Is there a complete gap above band 2 of a tetragonal lattice with space group P4nc?

An atom in the infinite continuum has H = −∇² + V with

V = −1.5 (cos x cos z + cos y cos z) + 0.8 sin 2z + 0.8 (sin 2x sin y − sin x sin 2y).

The coordinates are the phases bᵢ·r of the cell's reciprocal basis, so ∇² = ∂x² + ∂y² + 0.75∂z², with energies in units of ħ²b₁²/2m. Reciprocal vectors G = (h, j, l) have integer entries, and |G|² = h² + j² + 0.75l². Bound Δ = min E₃(k) − max E₂(k), over the whole Brillouin zone of the primitive cell.

Bounds are rounded outwards (lower ones down, upper ones up), and squared distances are rounded up. Percentages and bounds on Δ come from the printed numbers, unless marked “before rounding” or “by slope”.

Term by term V ≥ −(1.5×2 + 0.8×1 + 0.8×2) = −5.4, and subdividing the cell proves V ≥ v = −3.34. Treated as separate oscillators (uncertified), the wells give Δ ≈ 1.7.

well at (in units of π) | per primitive cell | V | curvatures κ | quanta √(2κ) | lowest level
(0, 0, 1.88) | 2 | −3.34 | 1.39, 1.39, 3.77 | 1.67, 1.67, 2.75 | −0.30

Symmetry and time reversal leave 1/16 of the zone, a polyhedron with corners Γ = (0, 0, 0), Z = (0, 0, 1/2), X = (1/2, 0, 0), R = (1/2, 0, 1/2), M = (1/2, 1/2, 0) and A = (1/2, 1/2, 1/2), where |k|² ≤ 11/16. Plane waves up to a cutoff give upper bounds. On the rest H(k) ≥ d(G) = (|G| − |k|max)² − 3.34. If every d exceeds 0.6, subtracting Σ V|G⟩⟨G|V/(d − 0.6) over them (Schur) gives a lower matrix, whose levels below 0.6 are lower bounds at every k. Where a coarse search puts the edges, the two matrices give:

G² up to | waves | least d | E₂ at Γ | E₃ at M
3 | 29 | (√4 − 0.829)² − 3.34 ≈ −2.0 | ≤ −0.432, no lower bound | ≤ 0.337, no lower bound
5.75 | 81 | (√6.75 − 0.829)² − 3.34 ≈ −0.2 | ≤ −0.663, no lower bound | ≤ 0.108, no lower bound
9.75 | 147 | (√10 − 0.829)² − 3.34 ≈ 2.1 | [−0.730, −0.690] | [0.023, 0.092]
14.75 | 277 | (√15.75 − 0.829)² − 3.34 ≈ 6.5 | [−0.69781, −0.69736] | [0.0783, 0.0800]

With 277 waves, the symmetry points and corners show that Δ ≤ 0.08 + 0.698 = 0.778:

k | levels for V = 0 | lower bands, roughly | E₂ | E₃
Γ | 0, 3/4 (×2) | −0.83 | [−0.698, −0.697] | [0.393, 0.395]
Z | 3/16 (×2), 19/16 (×8) | −0.77 | [−0.769, −0.768] | [0.502, 0.505]
X | 1/4 (×2), 1 (×4) | −0.74 | [−0.744, −0.742] | [0.196, 0.199]
R | 7/16 (×4) | −0.74 | [−0.739, −0.737] | [0.160, 0.163]
M | 1/2 (×4) | −0.71 | [−0.712, −0.710] | [0.078, 0.080]
A | 11/16 (×8) | −0.71 | [−0.710, −0.708] | [0.214, 0.218]

In between, use that H(k) − |k|² is affine in k. Cut the domain into eight cells and freeze the two lowest states of each centre. Their top Ritz value is at least E₂ and convex in k, so the corners prove E₂ ≤ −0.554:

corners (worst 6 cells) | top Ritz value there
Γ, X, R, (1/4, 1/4, 1/4) | −0.554, −0.651, −0.608, −0.669
(1/4, 1/4, 1/4), X, R, A | −0.663, −0.623, −0.673, −0.563
Γ, Z, R, (1/4, 1/4, 1/4) | −0.571, −0.695, −0.595, −0.670
(1/4, 1/4, 1/4), X, M, A | −0.661, −0.608, −0.635, −0.576
(1/4, 1/4, 0), X, M, (1/4, 1/4, 1/4) | −0.680, −0.649, −0.607, −0.659
(1/4, 1/4, 1/4), (1/4, 1/4, 1/2), R, A | −0.675, −0.714, −0.660, −0.608

For E₃, cut the domain afresh, and in each cell add to the lower matrix a large multiple of the projector on the centre's two lowest states. That has rank two, so the least eigenvalue μ is still at most E₃. For any point c, μ − |k − c|² is concave in k, so its least value at the corners bounds the whole cell. With rounded entries this gives E₃ ≥ 0.012:

corners (worst 6 cells) | μ there | c | squared distance to c | least difference
(1/4, 1/4, 0), (1/2, 1/4, 0), M, (1/4, 1/4, 1/4) | 0.179, 0.115, 0.012, 0.212 | M | 0.125, 0.063, 0, 0.172 | 0.012
(1/4, 1/4, 1/4), X, M, A | 0.199, 0.176, 0.034, 0.155 | (0.5, 0.39, 0.09) | 0.102, 0.159, 0.019, 0.139 | 0.015
Γ, Z, R, (1/4, 1/4, 1/4) | 0.345, 0.459, 0.039, 0.209 | (0.42, 0, 0.42) | 0.309, 0.182, 0.012, 0.114 | 0.027
(1/4, 1/4, 1/4), X, R, A | 0.178, 0.179, 0.139, 0.108 | (0.5, 0.28, 0.3) | 0.066, 0.146, 0.109, 0.079 | 0.029
(1/4, 1/4, 1/4), Z, R, A | 0.210, 0.389, 0.111, 0.083 | (0.5, 0.28, 0.5) | 0.111, 0.329, 0.079, 0.049 | 0.032
Γ, X, R, (1/4, 1/4, 1/4) | 0.286, 0.145, 0.072, 0.186 | (0.39, 0, 0.35) | 0.244, 0.104, 0.029, 0.090 | 0.041

Conversely, E₂ ≥ −0.69781 at Γ and E₃ ≤ 0.0800 at M, so Δ ≤ 0.77781. The slack is the distance to that, as a share of its size. Now bisect the worst cell repeatedly, each half keeping its parent's bound if that is better. Here the corner values and distances aren't rounded. For comparison, the last column uses only that √(E + 3.34) has slope at most 1 in k, with at least as many cells.

cells | max E₂ ≤ | min E₃ ≥ | Δ ≥ | slack | time | Δ ≥, by slope
3 + 3 | −0.469 | −0.055 | 0.414 | 47% | 0.7 s | −2.374
8 + 8 | −0.554 | 0.012 | 0.566 | 27% | 2.3 s | −1.614
40 + 40 | −0.657 | 0.076 | 0.733 | 5.8% | 12 s | −0.654
200 + 40 | −0.6921 | 0.0764 | 0.7685 | 1.2% | 21 s | 0.061
800 + 40 | −0.6973 | 0.0764 | 0.7737 | 0.53% | 47 s | 0.370

So 0.7737 ≤ Δ ≤ 0.77781, and the gap is complete. Before rounding, the cutoff's uncertainty in the two levels behind the upper bound makes up 52% of this interval. Discarding the cells whose bounds rule them out puts the minimum within 0.17 of M, up to symmetry. The oscillator estimate is about 2.2 times the gap.

The same proof at other depths gives:

V scaled by | max E₂ | min E₃ | Δ
0.25 | [0.520, 0.522] | [0.471, 0.475] | [−0.051, −0.045]
0.5 | [0.165, 0.170] | [0.390, 0.398] | [0.220, 0.233]
0.75 | [−0.244, −0.241] | [0.264, 0.265] | [0.505, 0.509]
1 | [−0.69781, −0.6973] | [0.0764, 0.0800] | [0.7737, 0.77781]

The gap opens between 0.25 and 0.5 times this depth.